Grand potential of free fermions on the bilayer triangular lattice with two types of bond at T = 1

The infinite bilayer triangular lattice has sites A and B in each cell (r₁,r₂). With a bare letter meaning cell 0, the bonds of type 1 are the translates of A–A(1,0), A–A(0,1), A–B, B–B(1,0) and B–B(0,1); those of type 2 are the translates of A–A(1,−1) and B–B(1,−1). Spinless fermions hop with the one-particle matrix h, whose elements are −2 on type 1 and −1 on type 2, with site energies 1 on A and −1 on B measured from the chemical potential. With Boltzmann's constant 1, bound W = −T ln 2 − Ω, where Ω is the grand potential per site.

Bounds are rounded outwards (lower ones down, upper ones up), and the gaps between them come from the printed numbers.

Over h's eigenvalues ε, Ω = ⟨ε⟩/2 − T⟨ln 2cosh(ε/2T)⟩. So W is the mean of g(x) = ln cosh((1/2)√x) over the spectrum of x = h². As a sum of T ln(1 + x/ν²) over Matsubara frequencies ν, g has derivatives of alternating sign. The largest absolute row sum of h is 13, so x ≤ 169.

Summing the squares in a row of hᵏ gives the diagonal of h²ᵏ.
At A, h²: 5×2² + 3×1² = 23; h⁴: 23² + 6×8² + 2×6² + 10×4² + 2×1² = 1147; h⁶: 118² + 4×102² + 4×48² + 2×42² + 16×24² + 2×21² + 4×18² + 8×12² + 11² + 4×8² + 6×6² + 2×1² = 81425.
At B, h²: 5×2² + 3×1² = 23; h⁴: 23² + 2×10² + 10×8² + 10×4² + 2×1² = 1531; h⁶: 4×126² + 118² + 107² + 2×90² + 6×48² + 4×42² + 4×36² + 2×27² + 16×24² + 4×12² + 4×8² + 6×6² + 2×1² = 142865.

For k = 0, 1, …, the moments mₖ = ⟨xᵏ⟩ begin 1, 23, 1339, 112145, 11451715, 1310175173, 160198310629, 20396600945807. The means of (169 − x)xᵏ begin 146, 2548, 114146, 7500790, 625164662, 61221293608.

A Gauss, Radau or Lobatto rule replaces the spectrum by a few weighted nodes with the same moments up to order K, fixing none, one or both ends of x's range as nodes. The others are the roots of a polynomial that is orthogonal under the weight which vanishes at those ends. The rule integrates a Hermite interpolant of g, whose remainder has one sign, so rules with a node at 0 give lower bounds and the others upper bounds.
K = 1: Lobatto gives (146/169) g(0) + (23/169) g(169), so W ≥ 0.790.
   Gauss gives g(23), so W ≤ 1.713.
K = 2: Radau gives (810/1339) g(0) + (529/1339) g(1339/23), so W ≥ 1.233.
   Radau gives 0.9634 g(1274/73) + 0.03661 g(169) ≈ 1.359 + 0.213, so W ≤ 1.572.
K = 3: Lobatto gives 0.527354 g(0) + 0.457942 g(44.798) + 0.0147041 g(169) ≈ 0 + 1.216 + 0.085, so W ≥ 1.301.
   Gauss, from the roots of 135x² − 13558x + 131069, gives 0.8456 g(10.84) + 0.1544 g(89.59) ≈ 0.837 + 0.624, so W ≤ 1.461.
K = 4: Radau, from the roots of 131069x² − 18871215x + 459557560, gives 0.4374 g(0) + 0.4950 g(31.05) + 0.06758 g(112.9) ≈ 0 + 1.038 + 0.312, so W ≥ 1.350.
   Radau, from the roots of 847751x² − 67022611x + 506891967, gives 0.77799 g(8.4705) + 0.2145 g(70.59) + 0.007505 g(169) ≈ 0.6341 + 0.7525 + 0.0436, so W ≤ 1.431.

Gaps are relative to the last row's midpoint, W ≈ 1.39, and some odd K are skipped.
K | W ≥ | W ≤ | gap/W
5 | 1.363 | 1.405 | 3.0%
6 | 1.377 | 1.399 | 1.6%
7 | 1.380 | 1.393 | 0.94%
8 | 1.3838 | 1.3902 | 0.46%
10 | 1.3857 | 1.3877 | 0.14%
12 | 1.38632 | 1.38691 | 0.042%
14 | 1.38650 | 1.38669 | 0.014%
16 | 1.386558 | 1.386618 | 0.0043%
18 | 1.386576 | 1.386596 | 0.0014%
20 | 1.3865821 | 1.3865885 | 0.00046%
These rules and 20 exact moments took 0.2 s. The high-temperature series begins with about 2.8750 − 6.9740 + 38.939 − 301.77 ≈ −266.9, with growing terms. At K = 8, knowing only x ≤ 338 gives W ≤ 1.3913, and having no ceiling W ≤ 1.3921, which multiply the gap by 1.2 and 1.3.

Now reverse the hopping's sign on the B–B(0,1) bonds.
h²: 5×2² + 3×1² = 23; h⁴: 23² + 4×8² + 2×6² + 10×4² + 2×1² = 1019; h⁶: 2×102² + 3×86² + 2×42² + 8×24² + 2×21² + 4×18² + 2×16² + 8×12² + 11² + 6×8² + 6×6² + 2×1² = 55697.
The moments become 1, 23, 1019, 55697, 3436483, 231439173, …, first differing at m₂. With the same K for both models, it takes K = 4 to prove that this lowers Ω, by W ≥ 1.441 against the old bound, W ≤ 1.431.